Be₂⁷⁺ at a bond length of 1, lowest πg state: from a local energy fitted at a few configurations to a proof

An electron moves around two fixed nuclei on the z axis: A, of charge 4, at z = −0.5, and B, of charge 4, at z = 0.5. Its distances are a from A and b from B. E is the lowest level with angular momentum 1 about the z axis that is odd in z. In atomic units, without the constant Coulomb energy between A and B,
  H = −∇²/2 + V, with V = −4/a − 4/b.
A large variational calculation gives E ≈ −3.69526 (computed), and the continuum for this symmetry starts at 0. The task is to prove a lower bound without a basis set.

Use the prolate spheroidal coordinates λ = a + b and μ = a − b, and let p = λ² − μ², so that λ ≥ 1, −1 ≤ μ ≤ 1 and V = −16λ/p. The lowest state is unique and has no nodes beyond those that its symmetry forces, so it is χ times a function of λ and μ that is even in μ, where χ = (x + iy)z. As ∇²χ = 0, ∇²(χf) = χΔf, where Δf = ∇²f + 2∇χ·∇f/χ. Then
  |∇λ|² = 4(λ² − 1)/p, |∇μ|² = 4(1 − μ²)/p, ∇λ·∇μ = 0, Δλ = 24λ/p − 8/(λp), Δμ = 8/(μp) − 24μ/p.

The local energy of φ = χ exp(−S) is
  W = Hφ/φ = V + ΔS/2 − |∇S|²/2.
For any state ψ of this form, integration by parts gives ⟨ψ|H − W|ψ⟩ = ∫|∇ψ − ψ∇φ/φ|²/2 ≥ 0, so E ≥ inf W (Barta's inequality). Here S must be finite inside the region. It may have cusps, but no kink across a surface, which would add a delta function to W. It is easy to choose the coefficients that maximize the lowest W on a sample of configurations, but that proves nothing, since the optimum tends to push W down wherever it is not sampled. So minimize W numerically to find a counterexample, a simple configuration where W is lower, add it to the sample, and optimize again. The coefficients are rounded one at a time, optimizing the rest again. Rounding can lower W a little. The final bound is a round number just below inf W, and its gap to E comes from the printed numbers. Where W can diverge, the constraint is that its leading coefficient is not negative. Limits are for ε → 0⁺.

Take S = αλ + β ln(λ) + γ(ln(4 + μ) + ln(4 − μ)) + δλ/(3 + λ), for which
  ∂S/∂λ = β/λ + α + δ/(3 + λ) − δλ/(3 + λ)²,
  ∂S/∂μ = γ/(4 + μ) − γ/(4 − μ),
  ΔS = −4β(λ² − 1)/(λ²p) − 8β/(λ²p) − 8α/(λp) + 24β/p + 24αλ/p − 8δ/(λp(3 + λ)) + 24δλ/(p(3 + λ)) − 8δ(λ² − 1)/(p(3 + λ)²) + 8δ/(p(3 + λ)²) − 24δλ²/(p(3 + λ)²) + 8δλ(λ² − 1)/(p(3 + λ)³) + 8γ/(μp(4 + μ)) − 24γμ/(p(4 + μ)) − 4γ(1 − μ²)/(p(4 + μ)²) − 8γ/(μp(4 − μ)) + 24γμ/(p(4 − μ)) − 4γ(1 − μ²)/(p(4 − μ)²).
The last three terms of S were picked by scanning about 20 simple ones, with constants sized from the variational wave function. That scan already optimized S over all configurations, and proved E ≥ −3.7021 with
  S = 1.3208λ + 0.733 ln(λ) + 2.07(ln(4 + μ) + ln(4 − μ)) − 1.66λ/(3 + λ).
Here the coefficients are found again from a sample, and the known optimum's gap to E sets how finely to round, and when to stop.

Begin with a sample of typical configurations, drawn at random from the variational wave function and moved to the nearest points of a coarse grid:
  λ = 1.4, μ = 1 (on the axis, 0.20 from B): W ≈ −23.3333 + 14.5238α + 9.35374β + 1.11111γ + 2.10972δ − (1.41421α + 1.01015β + 0.219145δ)²
  λ = 2, μ = 1 (on the axis, 0.50 from B): W = −2α² − 2αβ − 0.48αδ − 0.5β² − 0.24βδ − 0.0288δ² + 22α/3 + 19β/6 + 16γ/45 + 0.784δ − 32/3
  λ = 2, μ = 0.5 (0.75 from B): W ≈ −8.53333 + 5.86667α + 2.53333β − 0.0862686γ + 0.6272δ − (1.26491α + 0.632456β + 0.151789δ)² − (0.0401559γ)²
  λ = 3, μ = 0.5 (1.3 from B): W ≈ −5.48571 + 3.9619α + 1.11746β − 0.0369722γ + 0.279365δ − (1.35225α + 0.450749β + 0.112687δ)² − (0.0262882γ)²
  λ = 5, μ = 0.5 (2.3 from B): W ≈ −3.2323 + 2.3919α + 0.40081β − 0.013071γ + 0.089394δ − (1.3926α + 0.27852β + 0.065279δ)² − (0.015631γ)²

Round 1. The best coefficients for the sample are about δ = 7.3, γ = 3.497, β = −1.772 and α = 1.3813, and the lowest W in it is then −3.6704. That is above the computed E, so W must be lower somewhere else.
A counterexample is λ = 1, μ = 1 − ε (at B), where
  εW → 4α + 4β + 8γ/15 + 3δ/4 − 8.
With these coefficients that is −2.2, so W → −∞. Add it to the sample.

Round 2. The best coefficients for the sample are about δ = −1.65, γ = 1.974, β = 0.7274 and α = 1.3188, and the lowest W in it is then −3.6913. That is above the computed E, so W must be lower somewhere else.
A counterexample is λ = 1, μ = 0.99 (between A and B, 0.0050 from B), where
  W ≈ −804.02 + 402.01α + 402.01β + 51.6314γ + 75.3769δ − (0.186429γ)².
With these coefficients that is −4.014. Add it to the sample.

Round 3. The best coefficients for the sample are about δ = −1.66, γ = 1.975, β = 0.73 and α = 1.3188, and the lowest W in it is then −3.6914. That is above the computed E, so W must be lower somewhere else.
A counterexample is λ = 1, μ = 0.9 (between A and B, 0.050 from B), where
  W ≈ −84.2105 + 42.1053α + 42.1053β + 3.67241γ + 7.89474δ − (0.167583γ)².
With these coefficients that is −3.907. Add it to the sample.

Round 4. The best coefficients for the sample are about δ = −1.72, γ = 1.975, β = 0.747 and α = 1.3186, and the lowest W in it is then −3.6924. That is above the computed E, so W must be lower somewhere else.
A counterexample is λ = 1, μ = 0.8 (between A and B, 0.10 from B), where
  W = −25γ²/1152 + 200α/9 + 200β/9 + 3625γ/3456 + 25δ/6 − 400/9.
With these coefficients that is −3.7220. Add it to the sample.

Round 5. The best coefficients for the sample are about δ = −1.73, γ = 1.975, β = 0.7504 and α = 1.3184, and the lowest W in it is then −3.6927. That is above the computed E, so W must be lower somewhere else.
A counterexample is λ = 2, μ = 0.8 (0.60 from B), where
  W ≈ −9.52381 + 6.54762α + 2.82738β + 0.112382γ + 0.7δ − (1.33631α + 0.668153β + 0.160357δ)² − (0.0482198γ)².
With these coefficients that is −3.7111. Add it to the sample.

Round 6. The best coefficients for the sample are about δ = −1.65, γ = 2.068, β = 0.73 and α = 1.32, and the lowest W in it is then −3.6981.
A counterexample is λ = 1, μ = 0.7 (between A and B, 0.15 from B), where
  W = −39200γ²/2405601 + 800α/51 + 800β/51 + 914000γ/4543913 + 50δ/17 − 1600/51.
With these coefficients that is −3.7223. Add it to the sample.

Round 7. The best coefficients for the sample are about δ = −1.67, γ = 2.068, β = 0.7352 and α = 1.3201, and the lowest W in it is then −3.6984.
A counterexample is λ = 2, μ = 0.7 (0.65 from B), where
  W ≈ −9.11681 + 6.26781α + 2.70655β + 0.0292267γ + 0.670085δ − (1.30744α + 0.65372β + 0.156893δ)² − (0.048659γ)².
With these coefficients that is −3.7028. Add it to the sample.

Round 8. The best coefficients for the sample are about δ = −1.6, γ = 2.06, β = 0.722 and α = 1.3202, and the lowest W in it is then −3.7011.
A counterexample is λ = 4, μ = 0.7 (1.7 from B), where
  W ≈ −4.12637 + 3.0303α + 0.636686β + 0.00661416γ + 0.151694δ − (1.39077α + 0.347692β + 0.0851491δ)² − (0.0231478γ)².
With these coefficients that is −3.7034. Add it to the sample.

Round 9. The best coefficients for the sample are about δ = −1.63, γ = 2.108, β = 0.7273 and α = 1.32, and the lowest W in it is then −3.7011.
A counterexample is λ = 1, μ = 0.6 (between A and B, 0.20 from B), where
  W ≈ −25 + 12.5α + 12.5β − 0.20359γ + 2.34375δ − (0.108507γ)².
With these coefficients that is −3.7105. Add it to the sample.

Round 10. The best coefficients for the sample are about δ = −1.64, γ = 2.1, β = 0.73 and α = 1.32, and the lowest W in it is then −3.7014.
A counterexample is λ = 2, μ = 0.6 (0.70 from B), where
  W ≈ −8.791 + 6.044α + 2.61β − 0.0358γ + 0.6462δ − (1.284α + 0.6419β + 0.1541δ)² − (0.0455γ)².
With these coefficients that is −3.7026. Add it to the sample.

Round 11. The best coefficients for the sample are about δ = −1.6, γ = 2.08, β = 0.723 and α = 1.3192, and the lowest W in it is then −3.7016.
A counterexample is λ = 2.41, μ = 0.65 (0.88 from B), where
  W ≈ −7.15983 + 5.06169α + 1.79286β − 0.00351998γ + 0.451167δ − (1.33624α + 0.554457β + 0.136966δ)² − (0.0386473γ)².
With these coefficients that is −3.7029. Add it to the sample.

Round 12. The best coefficients for the sample are about δ = −1.66, γ = 2.08, β = 0.7321 and α = 1.321, and the lowest W in it is then −3.7017.
A counterexample is λ = 1, μ = 0.66 (between A and B, 0.17 from B), where
  W ≈ −28.34869 + 14.17434α + 14.17434β + 0.008017869γ + 2.65769δ − (0.1199379γ)².
With these coefficients that is −3.7047. Add it to the sample.

Round 13. The best coefficients for the sample are about δ = −1.67, γ = 2.08, β = 0.734 and α = 1.3212, and the lowest W in it is then −3.7017.
No configuration is much lower now. With S = 1.3212λ + 0.734 ln(λ) + 2.08(ln(4 + μ) + ln(4 − μ)) − 1.67λ/(3 + λ), the inequality W ≥ −3.7022, with its denominators cleared, was verified rigorously for all configurations by Bernstein subdivision. That proves E ≥ −3.7022, which leaves a gap of 0.0069 to the computed E. This bound is worse than the −3.7021 that the scan had already proved. Without rounding, the lowest W in the sample could reach −3.7016 (computed). So no coefficients can give more than about that, and the rest of the gap needs more terms.